Two coupled potential curves

(a) A particle on the line with two internal states has H = −d²/dx² + [[V₁, C], [C, V₂]] (ħ²/2m = 1), with V₁ = 4x², V₂ = x² − 2x + 4 and C = x/2. Enclose its lowest energy E₀.
(b) As in (a), with C = 2x.

Bounds are rounded outwards (lower ones down, upper ones up). Gaps and percentages come from the rounded numbers as printed.

(a) Each channel obeys −d²/dx² ≥ W′ − W² with a W of its own. So with Uᵢ = Vᵢ + Wᵢ′ − Wᵢ², H ≥ E if U₁ > E and (U₁ − E)(U₂ − E) ≥ C² everywhere.

Take W₁ = W₂ = x/2, and E = 1/3. Then
  U₁ − E = 15x²/4 + 1/6
  U₂ − E = 3x²/4 − 2x + 25/6
  (U₁ − E)(U₂ − E) − C² = 45x⁴/16 − 15x³/2 + 31x²/2 − x/3 + 25/36 = (45/16)x²(x − 4/3)² + (21/2)(x − 1/63)² + 523/756
so E₀ ≥ 1/3 > 0.333.

Take W₁ = 31x/16 and W₂ = x − 1, and E = 19/10. Then
  U₁ − E = 63x²/256 + 3/80
  U₂ − E = 21/10
  (U₁ − E)(U₂ − E) − C² = 683x²/2560 + 63/800
so E₀ ≥ 19/10 = 1.9.

Upper bound. Put exp(−a(x − bᵢ)²/2) in channel i, with overlap exp(−a(b₁ − b₂)²/4). For a = 2, b₁ = 0 and b₂ = 1, the channels' energies are 1 + 1 = 2 and 1 + 1/4 + 3 = 17/4, and their coupling is e^(−1/2)/4. So E₀ ≤ 25/8 − √((9/8)² + 1/(16e)) < 1.990.

So 1.900 ≤ E₀ ≤ 1.990, a gap of 4.5% of the height above the lower adiabatic curve's minimum (1.99). Numerically (uncertified) E₀ ≈ 1.9855. On the same scale the lower bounds 0.333 and 1.900 miss it by 83% and 4.3%, and the upper by 0.23%.

(b) Take W₁ = W₂ = x/2, and E = 1/3. Then
  U₁ − E = 15x²/4 + 1/6
  U₂ − E = 3x²/4 − 2x + 25/6
  (U₁ − E)(U₂ − E) − C² = 45x⁴/16 − 15x³/2 + 47x²/4 − x/3 + 25/36 = (45/16)x²(x − 4/3)² + (27/4)(x − 2/81)² + 671/972
so E₀ ≥ 1/3 > 0.33.

Take W₁ = 3x/2 and W₂ = x − 1, and E = 23/16. Then
  U₁ − E = 7x²/4 + 1/16
  U₂ − E = 41/16
  (U₁ − E)(U₂ − E) − C² = 31x²/64 + 41/256
so E₀ ≥ 23/16 > 1.43.

For a = 7/4, b₁ = 0 and b₂ = 1, the channels' energies are 7/8 + 8/7 = 113/56 and 7/8 + 2/7 + 3 = 233/56, and their coupling is e^(−7/16). So E₀ ≤ 173/56 − √((15/14)² + e^(−7/8)) < 1.84.

So 1.43 ≤ E₀ ≤ 1.84, a gap of 24% of the height above the lower adiabatic curve's minimum (1.74). Numerically (uncertified) E₀ ≈ 1.742. On the same scale the lower bounds 0.33 and 1.43 miss it by 81% and 18%, and the upper by 5.6%.